Stark shift of 3-methyl-1,2,5-oxadiazole at 50 kV/cm

Treat 3-methyl-1,2,5-oxadiazole (SMILES Cc1cnon1) as a rigid rotor with principal axes a, b and c, ignoring nuclear spin. Its calculated dipole (B3LYP/def2-SVPD) is 3.31 D along the a axis and 2.17 D along the b axis. With no angular momentum about the field, a state is a function of the field's direction n = (x, y, z) in the frame (a, b, c). In GHz, with its rounded rotational constants, a coupling of 0.5034 per D·kV/cm and L = −i n×∇ on the unit sphere,

H = 9.49 L_x² + 3.55 L_y² + 2.63 L_z² − 83.3x − 54.6y.

Bound its lowest eigenvalue E, and how well 50 kV/cm orients the dipole. All claims are about this model, not about experiment.

Bounds, including derived ones and any figure marked "at least", are rounded outwards (lower ones down, upper ones up), and the field term's minimum is rounded down. Gaps and percentages come from the printed bounds.

The field term alone gives E ≥ −99.5995. To use the kinetic energy, take Barta's bound E ≥ min Hψ/ψ with ψ = exp(k·n). The linear part of this local energy is (6.18k_x − 83.3)x + (12.12k_y − 54.6)y, when k_z = 0, and the rest is −9.49(n×k)_x² − 3.55(n×k)_y² − 2.63(n×k)_z². Cancelling the linear part, with k ≈ (13.5, 4.5, 0), proves E ≥ −838, worse than before. The better choice k = (2.7, 1.4, 0) has

Hψ/ψ ≈ −66.614x − 37.632y − 5.155x² + 19.883xy − 19.173y² − 44.48z².

Add 44.48(x² + y² + z² − 1), which is zero, and complete the squares:

39.33(x + 0.2528y − 0.847)² + 22.79(y − 0.4561)² + 0.0001z² − 77.431.

Done in exact fractions, this gives E ≥ −77.44.

From above, k = (3.2, 1.7, 0) has |⟨n⟩| = coth 2|k| − 1/(2|k|) = 0.862014, with |k| = 3.62353, and energy (0.862014/3.62353)(3.09·3.2² + 6.06·1.7² − 83.3·3.2 − 54.6·1.7). Hence E ≤ −73.80.

For a convergent ladder, keep the spherical harmonics up to J, and within the rest replace the field term by its minimum, about −99.5995. That lowers H and leaves only shell J + 1 coupled; higher shells lie above 2.63(J + 2)(J + 3) − 99.5995. At J = 0 the coupled levels solve E = −83.3²/[3(−93.42 − E)] − 54.6²/[3(−87.48 − E)], the rest of shell 1 lies at −86.56, and the bound is the least of all these.

J | lower | Ritz (upper) | gap/|E| | time
0 | −120 | 0 | 162% | 5 ms
1 | −109 | −53 | 76% | 6 ms
2 | −93 | −68 | 34% | 5 ms
3 | −77.4 | −73.0 | 5.9% | 6 ms
4 | −74.18 | −73.86 | 0.43% | 7 ms
5 | −73.988 | −73.969 | 0.026% | 9 ms
6 | −73.97901 | −73.97821 | 0.0011% | 10 ms
7 | −73.978699 | −73.978673 | 3.5×10⁻⁵% | 10 ms
8 | −73.978691 | −73.978689 | 2.7×10⁻⁶% | 20 ms

So the exponentials miss E by 4.7% from below and 0.24% from above, and the ladder passes them at J = 3 and J = 4. Second-order perturbation theory, −(83.3²/6.18 + 54.6²/12.12)/3 = −456, is too low by at least 380. Harmonic libration about the field, with quanta 22.89 and 32.60, gives half their sum less 99.5995, or −71.85, too high by at least 2.1. Taken alone, the dipole along a gives [−62.209, −62.208] and the dipole along b gives [−32.475, −32.474]; their sum is too low by at least 20.

E is concave in the field, and its slope against the relative field is −√(83.3² + 54.6²)⟨cos⟩, for the angle between dipole and field. At 49.5 and 50.5 kV/cm it is at least −73.1221 and −74.83599, against at most −73.97868 midway. So (−73.1221 + 73.97868)/0.01 ≤ √(83.3² + 54.6²)⟨cos⟩ ≤ (−73.97868 + 74.83599)/0.01, and for 3-methyl-1,2,5-oxadiazole ⟨cos⟩ lies in [0.86002, 0.86076]. The last Ritz state has ⟨n⟩ = (0.759, 0.411, 0), uncertified, for a dipole along (0.836, 0.548, 0). The next eigenvalue of this H, 6.18 above E without a field, lies in [−47.98795, −47.98792] by the last row's matrices, which is 25.9907 to 25.9908 above it.

Gaps and ratios use the printed bounds unless stated. Intermediate decimals and uncertified values are each rounded from full precision, but the libration estimate uses the printed ones. The comparisons with E use the table's best bounds, which are tighter than the worked exponentials'.